Delsarte–Yudin and Cohn–Woo three-point bounds for 17 particles on the sphere S⁴ with the exponential repulsion exp(−1.5r)

N = 17 classical particles lie on the unit sphere in ℝ⁵, and r is the chord between two. The energy E sums exp(−1.5r) over all 136 pairs, and E₀ is its minimum.

Bounds are rounded outwards (lower ones down, upper ones up). The percentages that pairs and triples leave or close come from the printed bounds.

Write exp(−1.5r) as f(t), with t = x·y = 1 − r²/2. The zonal polynomials of S⁴ are P₁ = t, P₂ = (5t² − 1)/4, P₃ = (7t³ − 3t)/4, P₄ = (21t⁴ − 14t² + 1)/8, … By the addition theorem, each structure factor S_k = 1 + (2/17) Σ_pairs P_k(t) is a sum of squares. For h = Σ c_k P_k,
E = 144.5 c₀ − 8.5 h(1) + Σ_pairs (f − h) + 8.5 Σ_(k≥1) c_k S_k,
so E₀ ≥ 144.5 c₀ − 8.5 h(1) if h ≤ f and c₁, c₂, … ≥ 0.

Where should h touch f? The uniform moments are ⟨t^j⟩ = 0, 1/5, 0, 3/35, … If S₁ to S_m vanished, a particle's 16 partners would have Σ t^j = 17⟨t^j⟩ − 1 = −1, 12/5, −1, 16/35, … up to j = m. Rule m, the Gauss or Radau quadrature for these sums, puts w partners at each root t of a polynomial. As f's derivatives are nonnegative, its Hermite interpolant there is an h ≤ f. Each has c_k ≥ 0, and proves E₀ ≥ 8.5 Σ w f. The last column is the rule's own 1 + Σ w P_(m+1)(t), which no real configuration can make negative. All entries are calculated from the unrounded t and w.
m | polynomial | t (w) | f(t) | lower bound | S_(m+1)
1 | 16t + 1 | −1/16 (16) | 0.1123 | 15.27 | −2.9
2 | (t + 1)(75t − 7) | −1 (2.28), 0.093 (13.72) | 0.04979, 0.1327 | 16.436 | −2.2
3 | 55t² + 20t − 7 | −0.582 (5.62), 0.219 (10.38) | 0.06937, 0.1533 | 16.8444 | 0.56
At m = 4 the rule needs w = −1.3 at t = −1. Rule 3 has S₅ = 2.6, S₆ = 1.1, S₇ = −0.093, S₈ = 1.1, S₉ = 1.3. Imposing S_k ≥ 0 up to k = 16 gives 16.8476.

For an explicit h of degree 3, round the nodes to −0.6, −0.6, 0.2, 0.2 (doubled where h is tangent). Calculated unrounded and shown to 6 decimals, f's divided differences are
order 0: 0.068339, 0.068339, 0.149963, 0.149963
order 1: 0.057304, 0.102031, 0.177834
order 2: 0.055909, 0.094755
order 3: 0.048557
h = 0.068339 + 0.057304(t + 0.6) + 0.055909(t + 0.6)² + 0.048557(t + 0.6)²(t − 0.2)
= 0.119352 + 0.130221t + 0.104466t² + 0.048557t³
= 0.140245 + 0.151031 P₁ + 0.083573 P₂ + 0.027747 P₃.
Here f − h = (t + 0.6)²(t − 0.2)² f⁽⁴⁾(ξ)/24 ≥ 0, h(1) = 0.402596 and E₀ ≥ 16.843.

Could real particles follow rule 3? Call its shells A, B. The polynomials ℓ_a = Σ ℓ_ak P_k that are 1 on shell a and 0 on the others are 0.273 − 1.2487 P₁, 0.727 + 1.2487 P₁. Sums of their products would be uniform averages, so a pair in shell c, at t, would carry 17 Σ ℓ_ak ℓ_bk P_k(t)/n_k − ℓ_a(1)δ_bc − ℓ_b(1)δ_ac triangles with the other sides a and b, where n_k = 1, 5 counts harmonics. The table uses the unrounded t and ℓ.
ab on c | Gram determinant | count
AA on A | −0.412 | 0.131
AB on A | 0.422 | 4.485
BB on A | 0.51 | 5.899
AA on B | 0.422 | 2.426
AB on B | 0.51 | 3.191
BB on B | 0.878 | 6.193
The count is positive, although a negative determinant forbids the triangle, for AA on A. About one particle, each of its B partners would see others at azimuthal cosines −0.662 (×3.191), 0.179 (×6.193), so (from the unrounded values) their structure factors on S³ would start 0, 0, 0.22, 1.02, 2.59, 0.52, −0.04, first negative at k = 7.

For three distinct particles x, y, z let u = x·y, v = x·z, p = y·z − uv and q = (1 − u²)(1 − v²). The zonal polynomials of the azimuths about x become Q₀ = 1, Q₁ = p, Q₂ = (4p² − q)/3, Q₃ = 2p³ − pq, Q₄ = (16p⁴ − 12p²q + q²)/5, Q₅ = (16p⁵ − 16p³q + 3pq²)/3, … Averaged over triples, M_k[i, j] = 15⟨u^i v^j Q_k⟩ + ⟨u^(i+j) (1 − u²)^k⟩ is positive semidefinite, by the same addition theorem, and the Gram determinant requires q ≥ p². A semidefinite program adds this up to total degree D, and interval arithmetic verifies its bound.
D | moments | nearest shells t (w) with w > 0.06, uncertified | lower bound | seconds
6 | 22 | −0.6 (4.9), −0.4 (0.9), 0.22 (10.3) | no gain | 0.1
8 | 40 | −0.6 (4.8), −0.41 (0.9), 0.22 (10.3) | no gain | 0.4
10 | 66 | −0.67 (1), −0.56 (4.6), 0.09 (1.2), 0.23 (9.2) | 16.8503 | 0.2
12 | 101 | −0.68 (0.9), −0.57 (4.5), −0.26 (0.3), 0.14 (1.8), 0.24 (8.5) | 16.8514 | 1.6
14 | 146 | …, −0.6 (4.4), −0.44 (1.1), −0.03 (0.5), 0.22 (9.6), 0.32 (0.3) | 16.8524 | 9.3
16 | 203 | …, −0.54 (2.9), −0.23 (0.5), 0.13 (0.7), 0.23 (9.1), 0.32 (0.3) | 16.8533 | 25

The best of 1000 numerical descents has, numerically, 3 kinds of site (8 + 8 + 1). Its pairs lie at t = −0.777 (×4), −0.579 (×4), −0.572 (×32), −0.459 (×8), 0.111 (×24), 0.211 (×24), 0.266 (×32), 0.334 (×8), where f = 0.05914, 0.06957, 0.06997, 0.07713, 0.1354, 0.1519, 0.1623, 0.1770 (at the unrounded t). Its verified energy gives 16.8533 ≤ E₀ ≤ 16.8768. Random positions average 20.102, so the correlation energy (the amount that the upper bound saves) is 3.225. Pairs alone leave 0.91% of the correlation energy. Triples close 0% of that at D = 6, 0% at D = 8, 9.2% at D = 10, 13.0% at D = 12, 16.4% at D = 14 and 19.5% at D = 16, leaving 0.73%.

At D = 12 the gain over pairs (uncertified) falls to 85% without M₀, 26% without M₁ and 4% without M₂. It stays above 95% without any one of q ≥ p², M₃, M₄ and M₅. These tests don't cover the other constraints. At D = 16, S₁ to S₇ are 0, 0.00011, 0.0026, 0.63, 2.5, 1.1, 0.069 in the relaxed optimum (where 0 means under 10⁻⁴) and 8.7×10⁻⁹, 0.0029, 0.050, 0.65, 2.4, 1.1, 0.12 in the trial. On the trial, the certificate's slack comes from penalized triangles (40%), M₂ (34%), M₁ (18%) and smaller terms (8%). No pair's slack can exceed the gap, so interval bounds on it show that a ground state has every r ≥ 0.24.